Is there a gap in a qutrit chain with the move 02 ↔ 11?

Each site of an infinite chain has the states |0⟩, |1⟩, |2⟩, and H = Σhᵢ, where hᵢ acts on 2 consecutive sites as P₁ + 2P₂, with orthogonal projectors on
P₁: 2|02⟩ − |11⟩
P₂: |21⟩
Bound Δ, the infimum of the positive spectrum over all finite defects and domain walls between zero-energy states.

All bounds are rounded outwards (lower ones down, upper ones up). The percentage width comes from the printed bounds.

The moves conserve the count N(1) + 2N(2). Up to period 3, the repeating patterns on which no term acts are 0, 2, 01, 001 and 012.

Upper bounds. H maps a finite defect in such patterns only to other shapes and positions of it, and any positive level among these is at least Δ. A search of thousands of defects for low levels gave these examples:
- …000 222… and …000 11 222… form a closed class, which stays in place. On it 5H = [[4,−2], [−2,1]]. Here there is 1 zero mode, and the next level is 1.
- …222 0 222… and …222 11 222… form a closed class, which stays in place. On it 5H = [[4,−2], [−2,11]]. Here the lowest level is (15 − √65)/10 ≤ 0.6938.
- …000 21 000…, …000 111 000… and …000 102 000… form a closed class, which stays in place. On it 5H = [[14,−2,0], [−2,2,−2], [0,−2,4]]. Here the lowest level is at most 0.108996, a root of 25x³ − 100x² + 84x − 8.

On 3 sites, h₁+h₂ splits the strings on which it acts into connected classes:
002 011 (and 2 more with this spectrum): [[4,−2], [−2,1]]/5, eigenvalues 0, 1
021 102 111: [[14,0,−2], [0,4,−2], [−2,−2,2]]/5, characteristic polynomial 25x³ − 100x² + 84x − 8, eigenvalues 0.109, 1.02, 2.87
121 (and 3 more with this spectrum): 2
202 211: [[4,−2], [−2,11]]/5, characteristic polynomial 5x² − 15x + 8, eigenvalues (15 − √65)/10, (15 + √65)/10

Lower bounds. Let εₘ be the least nonzero level of m consecutive terms with open ends. Terms more than 1 apart commute, so their products are ≥ 0, and ‖h‖ ≤ 2. Squaring the block and adding its translates, as Knabe did, then gives Δ ≥ (mεₘ − 2)/(m − 1), which no length below makes positive. More flexibly, a semidefinite program makes Σᵢⱼhᵢhⱼ/(m − |i − j|) − γΣhᵢ/m + Y⊗1 − 1⊗Y ≥ 0 on the block, where Y acts on the excited states of m − 1 terms, within each class of strings that they connect. Over all translates Y cancels and only distant products are missing, so H² ≥ γH and Δ ≥ γ.
m | largest matrix | εₘ ≥ | in the class of | unknowns in Y | γ | seconds
2 | 3 | 0.1089 | 021 | 2 | fails (≈ −0.51) | 0.01
3 | 5 | 0.1089 | 0021 | 16 | 0.108995 | 0.1
4 | 8 | 0.1089 | 00021 | – | not run | 0.02
5 | 13 | 0.1089 | 000021 | – | not run | 0.08
6 | 21 | 0.1089 | 0000021 | – | not run | 0.2
7 | 34 | 0.1089 | 00000021 | – | not run | 0.5

What mattered at m = 3. Each version of that inequality is limited by a worst block state (uncertified), whose products at distance 0, 1, … add up to about the best γ, in units of its energy. With Y = 0 it has 41, 46, 13% of its energy on successive terms (averaged over degenerate states), whereas Y forces equal shares.
version | % of its energy in the leading parts of h | products by distance | γ
Y = 0 | P₁: 64, P₂: 36 | 1.356, −1.856, ≈0 | none
no products beyond distance 1 | P₁: 70, P₂: 30 | 1.299, −1.190 | 0.108995
full | P₁: 70, P₂: 30 | 1.299, −1.190, ≈0 | 0.108995

So 0.108995 ≤ Δ ≤ 0.108996, a width of under 0.001% of the upper bound.